A moment hierarchy for Fe₈ as a butterfly with four outer sites

All 8 sites are Fe³⁺ (s = 5/2). H = Σ J Sᵢ·Sⱼ over 13 bonds (model values, cm⁻¹):
J = 120 on 1–3, 1–4, 2–3, 2–4
J = 25 on 1–5, 1–6, 2–7, 2–8, 3–5, 3–7, 4–6, 4–8
J = 20 on 1–2
It has 1,679,616 states and 4 site symmetries. Enclose its ground-state energy E₀.

Bounds are rounded outwards (lower ones down, upper ones up). Gaps and percentages come from the printed bounds.

Luttinger–Tisza. As a matrix, J + diag(μ) ⪰ 0 for μ = 222 on {1,2}, 239 on {3,4} and 7 on {5,6,7,8}. Then H + ½Σ μSᵢ² is a sum of squares, and E₀ ≥ −½Σ μ s(s+1) = −½(2×222×8.75 + 2×239×8.75 + 4×7×8.75) ≥ −4156.3. With s² instead, unentangled states have ⟨H⟩ ≥ −2968.8.

Or split H into solvable pieces and their symmetry images, and add up the minima. S(A) sums the spins on the sites A:
  85 S(1,2)·S(3,4) ≥ −85×5×(5 + 1) = −2550
  5 S(1,2,3)² ≥ 5×(1/2)×(3/2) = 3.75; likewise S(1,2,4)²
  12.5 S(1,3,5)² ≥ 12.5×(1/2)×(3/2) = 9.375; likewise S(1,4,6)², S(2,3,7)² and S(2,4,8)²
Pairs in several pieces get their full J: 2×10 = 20 on 1–2; 85 + 25 + 10 = 120 on 1–3 (and pairs equivalent by symmetry). Subtract the squares' s(s+1) terms, 180×8.75 = 1575. So E₀ ≥ −2550 + 2×3.75 + 4×9.375 − 1575 = −4080. Luttinger–Tisza's optimum would make 85 S(1,2)·S(3,4) ≈ −2883, below its minimum.

From above, couple spins of sizes a and b to c (a ⊗ b → c), step by step. In a coupled state Sᵢ acts as gᵢS(A) (projection theorem), with g = 1 at first. Joining A to B adds the energy K times the product S(A)·S(B), where K = Σ J gᵢgⱼ over the bonds between them:
  Align S(1,2) to 5: g = 1/2, inner bonds 20×6.25 = 125.
  Align S(3,4) to 5: g = 1/2.
  Align S(5,6,7,8) to 10: g = 1/4.
  S(1,2) with S(3,4), 5 ⊗ 5 → 1: product (2 − 30 − 30)/2 = −29, K = 4×120×(1/2)×(1/2) = 120, energy −3480; g scales by 1/2 and 1/2.
  S(1,2,3,4) with S(5,6,7,8), 1 ⊗ 10 → 9: product (90 − 2 − 110)/2 = −11, K = 8×25×(1/4)×(1/4) = 12.5, energy −137.5.
So E₀ ≤ 125 − 3480 − 137.5 = −3492.5, with S = 9.

Matrix-product states of spin 2 keeping 10, 30, 100 and 146 multiplets (3 s) certify E₀ ≤ −3471.8, −3519.8, −3532.4 and −3532.6. From below, minimize ⟨H⟩ over moments that obey ⟨O†O⟩ ≥ 0 for O in a growing span of operators, and two commutator conditions that any ground state meets. Quadratics are Sᵢ·Sⱼ, Sᵢ×Sⱼ and the symmetric traceless tensors SᵢᵃSⱼᵇ (also with i = j). Gaps are relative to the best trial energy, −3532.6:
  the identity and the 8 spins, which is Luttinger–Tisza with the best μ (10 moments, <0.1 s): E₀ ≥ −4134.1, gap 17%
  + quadratics on the 13 bonds (81 moments, <0.1 s): E₀ ≥ −3572.9, gap 1.1%
  + quadratics on 26 pairs within distance 2 (128 moments, 0.2 s): E₀ ≥ −3565.7, gap 0.94%
  + quadratics on all 28 pairs (128 moments, 0.2 s): E₀ ≥ −3565.5, gap 0.93%
  + ⟨[H, Sᵢ·Sⱼ×Sₖ]⟩ = 0 (128 moments, 0.2 s): E₀ ≥ −3563.6, gap 0.88%
  + ⟨[O†, [H, O]]⟩ ≥ 0 (128 moments, 0.6 s): E₀ ≥ −3558.2, gap 0.72%
  + Sᵢ(Sⱼ·Sₖ) and Sᵢ·Sⱼ×Sₖ on connected sites (645 moments, 2 s): E₀ ≥ −3537.2, gap 0.13%
So −442.15 ≤ E₀/8 ≤ −441.57. Entanglement gains at least −2968.8 + 3532.6 = 563.8 cm⁻¹, and the enclosure's width, 4.6, is 0.82% of that.

The quadratics gain 568.6 in reaching −3565.5. That bound falls to −3598.3 (6% of the gain lost) without Sᵢ·Sⱼ, falls to −4017.3 (79% of the gain lost) without Sᵢ×Sⱼ and falls to −3566.6 (under 1% of the gain lost) without the tensors.

Uncertified mean ⟨Sᵢ·Sⱼ⟩ in the last relaxation (trial state in brackets), for 24 of the 28 pairs:
  distance 1: 5.84 (5.81) on 1–2, −7.33 (−7.35) on 4 pairs like 1–3, −0.93 (−0.96) on 4 pairs like 1–5, −0.42 (−0.27) on 4 pairs like 3–5
  distance 2: 1.01 (1.12) on 4 pairs like 1–7, 6.13 (6.19) on 3–4, 0.23 (0.04) on 4 pairs like 3–6
  distance 3: −8.08 (−7.37) on 2 pairs like 5–8
The pieces' gap of 15% arises as the trial state's unrounded correlations give 85 S(1,2)·S(3,4) ≈ −2498 against −2550, 5 S(1,2,3)² ≈ 42 against 3.75 and 12.5 S(1,3,5)² ≈ 114 against 9.375.

With ⟨H⟩ at most the trial energy, quadratics and commutators certify that in any ground state ⟨Sᵢ·Sⱼ⟩ on 1–2 is in [5.26, 6.25], out of [−8.75, 6.25]. Likewise S(S+1) ≤ 69.9, so the total spin is at most 7.